Particular solutions in a notched heptagon

The vertices are A(4, 0), B(9, 1), C(10, 2), D(7, 4), E(3, 4), F(2, 2) and G(0, 1), anticlockwise. Enclose the lowest eigenvalues of the continuum −∇² with hard walls.

Bounds are rounded outwards (lower ones down, upper ones up), and the relative error ε is rounded up.

In polar coordinates about a corner, with θ = 0 on the next side and continuous across the polygon, write [ν] = J_ν(0.981r) sin νθ. If ν is a multiple of 180°/angle, this vanishes on both adjacent sides. The sum u of the terms below solves −∇²u = 0.981²u exactly, and is fitted to be small on the walls. Every fit starts from an accurate finite-element estimate of the level.

corner | angle | terms | r, θ at (5, 2) | value there
A | 154.65° | 0.34[1.164] − 0.77[2.328] + 0.06[3.492] | 2.236, 52.1° | −0.0375
B | 146.31° | 1.21[1.230] − 0.67[2.461] − 1.06[3.691] | 4.123, 121.0° | −0.0798
C | 78.69° | −0.99[2.287] | 5.000, 33.7° | −0.1883
D | 146.31° | 1.4[1.230] − 0.57[2.461] − 0.22[3.691] | 2.828, 45.0° | 0.3373
E | 116.57° | 0.68[1.544] + 0.45[3.088] | 2.828, 71.6° | 0.2513
F | 216.87° | 0.66[0.830] − 0.85[1.660] + 0.82[2.490] + 0.94[3.320] | 3.000, 153.4° | 0.7942
G | 40.60° | −0.24[4.433] | 5.099, 25.3° | −0.0761

side | u at its midpoint, corner by corner | proved bound on its size along the side
AB | −0.343 + 0.505 − 0.185 + 0.100 − 0.058 = 0.019 | 0.048
BC | −0.003 + 0.173 − 0.051 − 0.190 + 0.056 = −0.015 | 0.025
CD | −0.075 + 0.581 − 0.118 − 0.424 + 0.023 = −0.013 | 0.034
DE | −0.174 − 0.123 − 0.032 + 0.311 + 0.031 = 0.013 | 0.049
EF | 0.412 − 0.444 + 0.249 − 0.217 + 0.019 = 0.019 | 0.036
FG | 0.211 + 0.089 − 0.009 − 0.131 − 0.186 = −0.026 | 0.028
GA | −0.126 + 0.199 − 0.311 + 0.160 + 0.070 = −0.008 | 0.037

On the disc of radius 1.75 about (5, 2), the angular mean of u is 1.001 J₀(0.981r), whose square integrates to 1.001²π×1.75²(J₀² + J₁²), with J₀ = 0.388 and J₁ = 0.579 at the rim. So ‖u‖ ≥ 2.16. Then ε = (wall maximum)√area/‖u‖ ≤ 0.049√25/2.16 ≤ 0.12, and Moler–Payne puts a level between 0.981²/(1 ± ε), in [0.85, 1.10]. It is λ₁, since finite elements prove λ₂ ≥ 1.70. Longer sums, with the wavenumber refitted, give:

terms | relative error ε | lower | upper | time
24 | 0.012 | 0.964 | 0.988 | 0.3 s
32 | 0.00066 | 0.9752 | 0.9766 | 0.3 s
40 | 0.00031 | 0.97557 | 0.97619 | 0.4 s
48 | 6.3×10⁻⁵ | 0.97581 | 0.97594 | 0.5 s

With one corner left out and all 40 terms placed at the others, ε is 0.061 without F (ν = 0.830), 0.035 without A (ν = 1.164), 0.031 without D (ν = 1.230), 0.013 without E (ν = 1.544), 0.0063 without B (ν = 1.230), 0.00040 without C (ν = 2.287) and 0.00022 without G (ν = 4.433).

Higher levels are enclosed in the same way, and numbered by finite-element bounds on their neighbours.

level | the one before ≤ | the next ≥ | ε, 48 terms | enclosure
2 | 0.976 | 2.71 | 0.00016 | 1.71849 to 1.71905
3 | 1.72 | 3.12 | 0.00050 | 2.7456 to 2.7484
4 | 2.75 | 3.78 | 0.00013 | 3.16340 to 3.16424